Stretching zero-point energy of HSeI

Consider the 2 bonds of HSeI, leaving out all other motion: 1 is Se–I (2.545 Å, a = 1.35 Å⁻¹); 2 is Se–H (1.473 Å, a = 1.64 Å⁻¹). With Δrᵢ a bond's extension and aᵢ its Morse parameter, let xᵢ = aᵢΔrᵢ ∈ ℝ, pᵢ = −i∂/∂xᵢ and yᵢ = 1 − exp(−xᵢ). Wilson's kinetic matrix and B3LYP/def2-TZVPP force constants, rounded and without couplings under 0.4%, give symmetric matrices g and f. In cm⁻¹, H = p·gp + y·fy, with

p·gp = 0.627p₁² + 45.6p₂² − 0.071p₁p₂,
y·fy = 24200y₁² + 31600y₂².

Bound its lowest eigenvalue E. All claims are about this model, not about experiment.

Bounds, including any figure marked "at least" or "at most", are rounded outwards (lower ones down, upper ones up); within lower bounds, ε and d·η/2 are rounded up, and the bonds' energies down, while the full N is shrunk slightly. The percentages below come from the printed numbers.

Uncoupled, each bond would be a Morse oscillator with energy √(gᵢᵢfᵢᵢ) − gᵢᵢ/4, in all 123.023606 + 1188.999933 = 1312.023539. Since |2gᵢⱼpᵢpⱼ| ≤ ε(gᵢᵢpᵢ² + gⱼⱼpⱼ²) for ε = |gᵢⱼ|/√(gᵢᵢgⱼⱼ), and likewise for f, paying for the cross terms leaves the shares (0.993, 0.993) of the gᵢᵢ and (1, 1) of the fᵢᵢ. So E ≥ 122.59 + 1184.87 = 1307.46, and with one quantum in bond 1 the next level is at least 1551.71.

Completing a square with any vector field F(x) gives p·gp ≥ div F − F·g⁻¹F. Take F = N(y − η) for a matrix N with diagonal d, so that div F = Σdᵢ(1 − yᵢ), and put η = f⁻¹d/2. What remains is a quadratic form, and

E ≥ tr N − d·η/2 whenever f − Nᵀg⁻¹N ⪰ 0.

For N = diag(121.9, 1199.1) that matrix has the pivots 499, 1.05, and E ≥ 1321 − 11.53. The choice N = √(gf) makes the matrix vanish. Its trace is half the sum of the harmonic frequencies 246.4, 2400.8, which before their rounding is at least 1323.577826. It has d = (123.18, 1200.40) and η = (0.00255, 0.0190), whose unrounded values give d·η/2 ≤ 11.556740. A rounded version that passes the test exactly is N = [123.17, −0.85; −0.65, 1200.36], which gives 1311.974.

From above, take the product of exp(−bᵢ(1 − mᵢ)xᵢ + bᵢyᵢ), with b = (196.5, 26.32) and means ⟨y⟩ = m = (0.00255, 0.019). Its energy is 650.13984 (kinetic) + 650.31876 (variances) + 11.56496 (m·fm). Ritz's method multiplies it by polynomials in y. Each distance below is to the best opposite bound, 1312.021089 or 1312.021090, relative to the anharmonic correction 11.556740.

method | bound | distance | time
N diagonal | ≥ 1309.47 | 22% | 20 ms
N full (4 entries) | ≥ 1312.021086 | 3.5×10⁻⁵% | 2 ms
degree 0 (1 function) | ≤ 1312.0236 | 0.022% | 10 ms
degree 2 (6 functions) | ≤ 1312.021131 | 0.00036% | 10 ms
degree 4 (15 functions) | ≤ 1312.021090 | 8.7×10⁻⁶% | 10 ms
degree 6 (28 functions) | ≤ 1312.021090 | 8.7×10⁻⁶% | 10 ms

Temple's inequality, with the variance 6.204×10⁻⁶ at degree 6 and the next level's bound 1551.71, gives E ≥ 1312.021089. That beats the full N. So 1312.021089 ≤ E ≤ 1312.021090 for HSeI, and the uncoupled value is too high by at least 0.0024.

Relative to the diagonal, bonds 1 and 2 are coupled by −0.007 in g and 0 in f, and their y's have correlation −0.002 in the Ritz state. Ignoring it costs at most 2.6 from below (N diagonal) and at most 0.0026 from above (a product).

For other masses, recalculate the full N, and the Ritz value at degree 6 with b and m adapted to the new g. A deuteron on bond 2 makes g₂₂ = 23.12 and 971.98568 ≤ E ≤ 971.98570.

Gaps and ratios use the printed bounds unless stated. Intermediate decimals and uncertified values are each rounded from full precision. The final lower bound is from Temple's inequality. The rounded N that is printed proves less.